Three different atoms in a one-dimensional trap

Atoms A, B and C of masses 2, 1 and 6 move on a continuous line, each in a harmonic trap with ħ = ω = 1. Pairs repel by gδ(x − x′), with g(AB) = 2, g(AC) = 1 and g(BC) = 3. E is the lowest level of odd parity of the internal motion, without the centre of mass's ½.

Bounds are rounded outwards (lower ones down, upper ones up). Gaps come from the printed numbers.

In mass-scaled coordinates this is a plane oscillator, where a pair of reduced mass μ makes a δ line of strength γ = g√μ: 2√(2/3) = 1.6330 for AB, 1√(3/2) = 1.2247 for AC and 3√(6/7) = 2.7775 for BC. Each ordering fills a wedge of angle φ, with cos²φ = (2/3) × (3/2)/2² = 1/4 (60.00°) for BAC, cos²φ = (2/3) × (6/7)/1² = 4/7 (40.89°) for ABC and cos²φ = (3/2) × (6/7)/6² = 1/28 (79.11°) for ACB. Free levels are 2, 2, 4, 4, 4, 4, 6, 6, …, and hard cores on all three pairs give 1 + 180°/79.11° in ACB, so 2 ≤ E ≤ 3.276.

In the free states with (1, 0) and (0, 1) quanta along and across AB, √π V = 1.6330 × [[1, 0], [0, 0]] + 1.2247 × [[1/4, 0.4330], [0.4330, 3/4]] + 2.7775 × [[4/7, −0.4949], [−0.4949, 3/7]] ≈ [[3.526, −0.844], [−0.844, 2.109]], with eigenvalues 1.716 and 3.919, so first order estimates 2 + 1.716/√π = 2.968.

Weinstein weakens each line by letting it act on only n Hermite modes. With G their free resolvent, each negative eigenvalue of 1/γ + G(ε) is a level lifted above ε. Take ε = 2.62 and the mode x exp(−x²/2), which leaves 1.12 for the motion across. On one line G = Γ(−0.31)/2Γ(0.19) = −0.4373. Between lines whose directions differ by θ, √π G = Σⱼ C(2j, j) 4⁻ʲ cos²ʲ⁻¹θ (cos²θ − 2j sin²θ)/(2j + 2 − ε):
AB and AC, θ = 60.00°: √(1/4) × [−1/0.62 − (5/8)/1.38 − (33/128)/3.38 − (85/1024)/5.38 − 0.0246/7.38 + …], so the whole series gives G = −0.6098
AB and BC, θ = 40.89°: √(4/7) × [−1/0.62 − (1/7)/1.38 − (12/49)/3.38 − (10/49)/5.38 − (50/343)/7.38 + …], so G = −0.7971
AC and BC, θ = 180° − 79.11°: −√(1/28) × [−1/0.62 − (53/56)/1.38 − (321/6272)/3.38 − 0.00229/5.38 − 9.56×10⁻⁵/7.38 + …], so G = 0.2468.
On AB, AC and BC, 1/γ + G = [[0.6124 − 0.4373, −0.6098, −0.7971], [−0.6098, 0.8165 − 0.4373, 0.2468], [−0.7971, 0.2468, 0.3600 − 0.4373]], with eigenvalues −0.804, −0.011 and 1.29. Of two free levels under 2.62, none can stay, so E ≥ 2.62. At 2.67, [[0.252, −0.581, −0.748], [−0.581, 0.456, 0.237], [−0.748, 0.237, −1×10⁻⁵]] lifts one of two, too few.

Rayleigh–Ritz with polynomials in each wedge's polar coordinates gives upper bounds. Gaps are relative to the shift from 2, about 0.629.
n | trial functions | lower | upper | gap | time
1 | 6 | 2.62 | 2.73 | 17% | 0.12 s
2 | 18 | 2.6283 | 2.6301 | 0.29% | 0.14 s
4 | 60 | 2.628550 | 2.628593 | 0.0068% | 0.18 s
8 | 126 | 2.6285843 | 2.6285910 | 0.0011% | 0.25 s
16 | 270 | 2.6285897 | 2.6285909 | 0.00019% | 0.55 s
32 | 432 | 2.62859067 | 2.62859089 | 3.5×10⁻⁵% | 1.3 s
So 2.62859067 ≤ E ≤ 2.62859089. Eight modes give 2.395 without AB (whose trial ⟨V⟩ is 0.030), 2.142 without AC (whose trial ⟨V⟩ is 0.291) and 2.226 without BC (whose trial ⟨V⟩ is 0.061).

The same methods enclose the other low levels of this symmetry.
level | free | bounds (lower at n = 8) | all cores hard
second | 2 | [3.146113, 3.146159] | 1 + 180°/60.00° ≈ 4.000 in BAC
third | 4 | [4.435206, 4.435213] | 3 + 180°/79.11° ≈ 5.275 in ACB
fourth | 4 | [4.564946, 4.564968] | 1 + 180°/40.89° ≈ 5.402 in ABC
fifth | 4 | [4.840678, 4.840680] | 1 + 360°/79.11° ≈ 5.551 in ACB
sixth | 4 | [5.07384, 5.07401] | 3 + 180°/60.00° ≈ 6.000 in BAC

Scaling all couplings:
g(AB), g(AC), g(BC) | lower at n = 16 | upper
0.2, 0.1, 0.3 | 2.0923869 | 2.0923870
1, 0.5, 1.5 | 2.3863202 | 2.3863206
4, 2, 6 | 2.8851637 | 2.8851665
20, 10, 30 | 3.1950886 | 3.1950947